A donor in a parabolic dot

The confinement has ω_x = 0.25, ω_y = 0.25 and ω_z = 2. In effective atomic units and without spin, H = ½p² + 0.03125x² + 0.03125y² + 2z² − 1/r. Enclose E, the lowest level with L_z = m = 1 and odd parity under z → −z, in the 3D continuum.

Bounds, including intermediate ones, are rounded outwards (lower ones down, upper ones up). Gaps and percentages come from the printed numbers.

Expanded, H = H₀ − 1/r with H₀ = ½p² + 0.03125ρ² + 2z², where ρ² = x² + y². Its transverse frequency is 0.25. Its spectrum in the sector starts at E₀ = 2·0.25 + 1.5·2 = 3.5.

Dropping the harmonic terms leaves the Coulomb level n = 3, so E ≥ −1/18. The tangent 0.03125ρ² ≥ 0.2384 − 0.455/ρ² turns |m| = 1 into 0.3 and n into 2.3, so dropping the well in z, E ≥ 0.1438. Giving 0.085p² to the attraction puts its level n = 3 at −(1/18)/0.17. Then H₀ − 0.085p² starts at 3.5·√0.83 ≥ 3.1886. Together, E ≥ 2.8618. From above, the trial function r² e^(−λr) with nℓ = 3d has ⟨H⟩ = 0.5λ² − (1/3)λ + 12.25/λ², and λ = 2.3 gives E ≤ 4.1941.

To prove E ≥ ε, show that H − ε has no negative eigenvalue. For a share t of the kinetic energy, write H − ε = [t(p² + λ²)/2 − 1/r] + W. The bracket is diagonal in the Sturmians, which are Coulomb functions with the common exponent λ and ⟨1/r⟩ = 1. Its entries are tλn − 1, with n = radial nodes + ℓ + 1, so only the first few are negative. If W ≥ 0, then W ≥ WP(PWP)⁻¹PW for any projector P (Aronszajn), and with P on a few Sturmians that leaves a finite matrix. For one function φ, with w = ⟨s, Wφ⟩ on each Sturmian s, the determinant changes sign, so that one negative eigenvalue is lifted, if ⟨φ, Wφ⟩ + Σw²/(tλn − 1) < 0. Sturmians left out of a table have w = 0.

Take t = 0.112, λ = 2.5 and ε = 2.94. Then H₀ − 0.056p² starts at 3.5·√0.888 ≥ 3.2981. That is at least ε + tλ²/2 = 3.29, so W ≥ 0. For the single Sturmian φ with nℓ = 3d,
  Wφ = [6.66/r − 6.065 + 0.03125ρ² + 2z²]φ.
The table has each operator's element between s and φ at λ = 1. By scaling, w is their sum with the weights −6.065/2.5 = −2.426, 0.03125/2.5³ = 0.002 and 2/2.5³ = 0.128, plus 6.66 for s = φ.
s (nℓ) | overlap | ρ² | z² | w | tλn − 1 | w²/(tλn − 1)
3d | 3 | 24 | 18 | 1.734 | −0.16 | −18.79
4d | −√6/2 | −12√6 | −9√6 | 0.09063 | 0.12 | 0.06845
5d | 0 | 24√21/7 | 18√21/7 | 1.540 | 0.4 | 5.929
5g | 0 | −30√14/7 | 30√14/7 | 2.020 | 0.4 | 10.20
6d | 0 | −6√14/7 | −9√14/14 | −0.3143 | 0.68 | 0.1453
6g | 0 | 6√35/7 | −6√35/7 | −0.6389 | 0.68 | 0.6003
The last column and ⟨φ, Wφ⟩ = 1.734 add up to −0.11 < 0. That lifts the bracket's only negative entry, so E ≥ 2.94.

Now P takes all Sturmians with n ≤ N. The upper bound is Rayleigh–Ritz's in the same shells, with its own λ, and both are checked in interval arithmetic.
N | functions | λ | t | lower | upper | gap/binding | seconds, given λ
3 | 1 | 2.6 | 0.106 | 2.95 | 4.2 | 2.8 | 0.01
4 | 2 | 2.1 | 0.131 | 2.97 | 4.00 | 2.3 | 0.009
5 | 4 | 2.8 | 0.086 | 3.001 | 3.44 | 1.0 | 0.009
7 | 9 | 2.8 | 0.0822 | 3.028 | 3.21 | 0.41 | 0.01
9 | 16 | 2.5 | 0.092 | 3.046 | 3.121 | 0.17 | 0.009
12 | 30 | 3 | 0.0704 | 3.0572 | 3.079 | 0.050 | 0.01
16 | 56 | 4 | 0.04503 | 3.06002 | 3.0626 | 0.0059 | 0.02
22 | 110 | 4 | 0.04499 | 3.060437 | 3.060501 | 1.5e-4 | 0.05
30 | 210 | 5 | 0.03081 | 3.0604434 | 3.06044882 | 1.2e-5 | 0.3
42 | 420 | 5 | 0.03 | 3.0604485492 | 3.0604485527 | 8.0e-9 | 0.3
The binding energy obeys 0.4395514473 ≤ E₀ − E ≤ 0.4395514508, and relative gaps use its lower end. The earlier lower bounds fall short of the best upper one by 709% (free atom), 664% (tangent), 45% (shared kinetic energy) and 27% (one-function projection). For a host like ZnSe (mass 0.16, permittivity 9) the energy unit is 53.8 meV, so this level lies about 23.6 meV below E₀.

Keeping only the lowest angular momenta, at N = 30 and the same λ, with t searched afresh:
max ℓ | its weight in ψ at N = 42 (uncertified) | lower | upper
2 | 0.5620 | 2.90 | 3.93
4 | 0.2904 | 3.000 | 3.38
6 | 0.1034 | 3.037 | 3.19
8 | 0.0318 | 3.0508 | 3.109
10 | 0.0090 | 3.0570 | 3.079

The best Ritz function's moments (uncertified), with the first trial's in brackets, are ⟨1/r⟩ ≈ 0.480 (0.767), ⟨ρ²⟩ ≈ 5.56 (1.51) and ⟨z²⟩ ≈ 0.738 (1.13).

Varying a factor on the confining frequencies:
factor | E₀ | binding at least | at most
0.3 | 1.05 | 0.25980 | 0.25981
0.7 | 2.45 | 0.37446 | 0.37451
1 | 3.5 | 0.43955 | 0.43956
1.4 | 4.9 | 0.51264 | 0.51265

The sector's lowest level of H + gρ² is concave in g, and its slope is the mean ⟨ρ²⟩. So the chords between lower bounds at ±g and E ≤ 3.0604485527 enclose that mean.
g | lower at g | lower at −g | mean ≥ | ≤
0.009 | 3.1081174325 | 3.0074427933 | 5.29 | 5.89
0.0009 | 3.0654243544 | 3.0554203695 | 5.528 | 5.587
0.00009 | 3.0609484558 | 3.0599481190 | 5.5544 | 5.5604